Building the Kantorovich potential of three atoms on 6 sites of a body-centred cubic lattice

A finite lattice model has three atoms, at most one per site. With coordinates in units of 1/√3, the sites are A (1,0,0), B (3,0,0), C (3,2,0), D (2,1,1), E (1,2,2), F (0,1,3). The soft-core pair energy 200/(1 + r⁶/64) is rounded to w = 197, 193, 154, 113, 100, 40 at squared distances r² = 1, 4/3, 8/3, 11/3, 4, 19/3. The mean occupations are ρ = A 0.95, B 0.3, C 0.15, D 0.35, E 0.3, F 0.95. A plan is a mixture of configurations (lists of occupied sites) with these means, and V is the least mean repulsion of any plan. No quantum state with these occupations has less.

The pair energies are
    B   C   D   E   F
A 193 154 197 154 113
B     193 197 100  40
C         197 154  40
D             197 154
E                 197

Given any potential u on the sites, call a configuration's repulsion minus its sum of u its net energy. If c is the lowest of the 20 net energies, averaging gives V ≥ c + Σ u_i ρ_i. Start from the Hartree potential Σ_{j≠i} w_ij ρ_j, rounded: u = A 304, B 349, C 357, D 481, E 456, F 238. The lowest is BDE, with c = 494 − 349 − 481 − 456 = −792, so V ≥ −792 + 978.3 = 186.3.

If every lowest configuration has at most k atoms in a set S, but ρ(S) > k, raising u on S by δ gains δ(ρ(S) − k), until a fuller configuration ties. Each step scans many sets for an S with a large gain. It lists the configurations that are lowest, then one that ties with them soonest and its present net energy.
1. S = AF has ρ = 1.9 but gets none from BDE. BEF has 1 there, at 337 − 349 − 456 − 238 = −706, so δ = 86. Now u = (390, 349, 357, 481, 456, 324), c = −792, V ≥ 349.7.
2. S = AF has ρ = 1.9 but gets at most 1 from BDE, BEF. ACF has 2 there, at 307 − 390 − 357 − 324 = −764, so δ = 28. Now u = (418, 349, 357, 481, 456, 352), c = −820, V ≥ 374.9.
3. S = ABDF has ρ = 2.55 but gets 2 from ACF, BEF. BDF has 3 there, at 391 − 349 − 481 − 352 = −791, so δ = 29. Now u = (447, 378, 357, 510, 456, 381), c = −878, V ≥ 390.85.
4. S = AEF has ρ = 2.2 but gets at most 2 from ACF, BDF, BEF. AEF has 3 there, at 464 − 447 − 456 − 381 = −820, so δ = 58. Now u = (505, 378, 357, 510, 514, 439), c = −994, V ≥ 402.45.
5. S = AB has ρ = 1.25 but gets 1 from ACF, AEF, BEF. ABF has 2 there, at 346 − 505 − 378 − 439 = −976, so δ = 18. Now u = (523, 396, 357, 510, 514, 439), c = −1012, V ≥ 406.95.
6. S = D has ρ = 0.35 but gets none from ABF, ACF, AEF, BEF. ADF has 1 there, at 464 − 523 − 510 − 439 = −1008, so δ = 4. Now u = (523, 396, 357, 514, 514, 439), c = −1012, V ≥ 408.35.
7. S = ABCDE has ρ = 2.05 but gets 2 from ABF, ACF, ADF, AEF, BEF. ADE has 3 there, at 548 − 523 − 514 − 514 = −1003, so δ = 9. Now u = (532, 405, 366, 523, 523, 439), c = −1030, V ≥ 408.8.

The lowest configurations can now be mixed into ρ, and such a plan attains the bound:
probability | configuration | repulsion | sum of u
0.3 | ADF | 197 + 113 + 154 = 464 | 1494
0.25 | ABF | 193 + 113 + 40 = 346 | 1376
0.2 | AEF | 154 + 113 + 197 = 464 | 1494
0.15 | ACF | 154 + 113 + 40 = 307 | 1337
0.05 | ADE | 197 + 154 + 197 = 548 | 1578
0.05 | BEF | 100 + 40 + 197 = 337 | 1367
Hence V = 0.3·464 + 0.25·346 + 0.2·464 + 0.15·307 + 0.05·548 + 0.05·337 = 408.8, which is 80.3 below the mean field, Σ_{i<j} w_ij ρ_i ρ_j ≈ 489.1. Relative to that 80.3, the gap was 277% initially, 42% after step 2, 7.9% after step 4 and 0.56% after step 6.

Since c doesn't depend on ρ, the same u is a tangent bound for every other density:
charge moved | tangent bound | exact | an optimal plan
0.05 from F to A | 408.8 + 0.05·93 = 413.45 | 413.45 | 0.3 ABF + 0.25 ADF + 0.2 AEF + 0.15 ACF + 0.1 ADE
0.2 from D to B | 408.8 − 0.2·118 = 385.2 | 385.2 | 0.45 ABF + 0.2 AEF + 0.15 ACF + 0.1 ADF + 0.05 ADE + 0.05 BEF
0.45 from F to D | 408.8 + 0.45·84 = 446.6 | 480.7 | 0.3 ADE + 0.25 ADF + 0.2 ABF + 0.15 ACD + 0.05 ABD + 0.05 BDF
0.6 from F to B | 408.8 − 0.6·34 = 388.4 | 453.1 | 0.3 ABE + 0.3 ABF + 0.25 ABD + 0.1 ACD + 0.05 BCF